Ten quantum particles joined as a 5-clique with a tail of five: bounds from springs

Ten distinguishable particles of mass 1, except that number 8 has mass 10, move in the two-dimensional continuum at zero total momentum. They are bonded along 1–2, 1–3, 1–4, 1–5, 2–3, 2–4, 2–5, 3–4, 3–5, 4–5, 5–6, 6–7, 7–8, 8–9, 9–10, and H = Σpᵢ²/2mᵢ + Σ_bonds v(r), with ħ = 1. Bound the ground-state energy E for v = ln r and v = r.

Bounds are rounded outwards (lower ones down, upper ones up), and the constants in their formulas in the safe direction. Percentages come from the printed numbers.

If the kinetic energy is at least Σap², with each p conjugate to its bond, then E is at least the sum of the lowest levels e(a) of ap² + v. The naive split divides each particle's 1/2m equally among its bonds. Any springs kr²/2 on the bonds give a split that wastes nothing: if their ground state has ⟨r²⟩ = D on a bond, then a = kD²/2 and p = Σₗ⟨rₗ·r⟩pₗ/⟨r²⟩ (optimized Hall–Post). In the tables D, a and e are rounded down in turn, and sums count each bond of a row. For k = 1 the normal modes' z = ω² solve (z − 5)³(10z⁶ − 132z⁵ + 604z⁴ − 1194z³ + 996z² − 299z + 19) = 0, and are 0.0855, 0.454, 1.05, 2.65, 2.91, 5, 5, 5, 6.05, so Σω = ΣD ≈ 14.49.
bonds | naive a | D | a
1–2, 1–3, 1–4, 2–3, 2–4, 3–4 | 1/8 + 1/8 = 1/4 | 0.894427 | 0.399999
1–5, 2–5, 3–5, 4–5 | 1/8 + 1/10 = 9/40 | 0.872378 | 0.380521
5–6 | 1/10 + 1/4 = 7/20 | 1.182118 | 0.698701
6–7 | 1/4 + 1/4 = 1/2 | 1.240790 | 0.769779
7–8 | 1/4 + 1/40 = 11/40 | 0.916103 | 0.419622
8–9 | 1/40 + 1/4 = 11/40 | 0.951805 | 0.452966
9–10 | 1/4 + 1/2 = 3/4 | 1.345322 | 0.904945

For v = ln r, scaling gives e(a) ≥ 0.526508 + (ln a)/2. The best springs obey k ∝ 1/D, solved by iteration (0.1 s) and rounded.
bond | naive e | e at k = 1 | tuned k | D | a | e
1–2 (×6) | −0.1667 | 0.0683 | 0.98 | 0.90166 | 0.39836 | 0.0663
1–5 (×4) | −0.2194 | 0.0434 | 1 | 0.88216 | 0.38910 | 0.0545
5–6 | 0.0015 | 0.3472 | 0.59 | 1.50099 | 0.66462 | 0.3222
6–7 | 0.1799 | 0.3956 | 0.54 | 1.63770 | 0.72415 | 0.3651
7–8 | −0.1190 | 0.0923 | 0.87 | 1.01486 | 0.44802 | 0.1250
8–9 | −0.1190 | 0.1305 | 0.82 | 1.07727 | 0.47580 | 0.1551
9–10 | 0.3826 | 0.4765 | 0.45 | 1.96430 | 0.86815 | 0.4558
Summing over bonds gives E ≥ −1.5518 (naive), 2.0255 (k = 1) and 2.0390 (tuned k). Parabolas α + 1.28 kr²/2 that touch v lie above it, so envelope theory gives Σα + Σω ≤ −8.1508 + 13.2507 × √1.28, and E ≤ 6.8407. A Gaussian with variances sD has ⟨H⟩ ≤ 3.3127/s + 7.5 ln s + 1.1401, so E ≤ 2.5116 at s = 0.442. Write it as exp(−ρ²/4s). Any function of this hyperradius ρ sees at most −0.73616∇² + 15 ln ρ − 20.113 in 18 dimensions, the operator that reproduces those terms, so E ≤ 2.4428.
Thus 2.0390 ≤ E ≤ 2.4428. Relative to ⟨T⟩ = 7.5, the three splits fall short by 53%, 5.6% and 5.4%, and the envelope misses by 59%. Tuning the springs closes 3% of the gap left at k = 1.

For v = r, scaling gives e(a) ≥ 1.73721 a^(1/3). The best springs obey k ∝ 1/√D, solved by iteration (0.1 s) and rounded.
bond | naive e | e at k = 1 | tuned k | D | a | e
1–2 (×6) | 1.094 | 1.27998 | 0.99 | 0.898026 | 0.399193 | 1.27912
1–5 (×4) | 1.056 | 1.25886 | 1 | 0.876639 | 0.384247 | 1.26295
5–6 | 1.224 | 1.54152 | 0.82 | 1.292459 | 0.684884 | 1.53129
6–7 | 1.378 | 1.59211 | 0.8 | 1.372378 | 0.753368 | 1.58071
7–8 | 1.129 | 1.30058 | 0.96 | 0.947497 | 0.430920 | 1.31215
8–9 | 1.129 | 1.33415 | 0.94 | 0.990676 | 0.461276 | 1.34226
9–10 | 1.578 | 1.68032 | 0.76 | 1.532664 | 0.892642 | 1.67267
Summing over bonds gives E ≥ 17.226 (naive), 20.16400 (k = 1) and 20.16560 (tuned k). Parabolas α + 1.09 kr²/2 that touch v lie above it, so envelope theory gives Σα + Σω ≤ 7.318 + 14.005 × √1.09, and E ≤ 21.940. A Gaussian with variances sD has ⟨H⟩ ≤ 3.5011/s + 18.733 √s, so E ≤ 20.242 at s = 0.519. Functions of its hyperradius see at most −0.77803∇² + 4.4772 ρ in 18 dimensions, so E ≤ 20.230.
Thus 20.16560 ≤ E ≤ 20.230. Relative to the best upper bound, the three splits fall short by 15%, 0.33% and 0.32%, and the envelope misses by 8.5%. Tuning the springs closes 2% of the gap left at k = 1.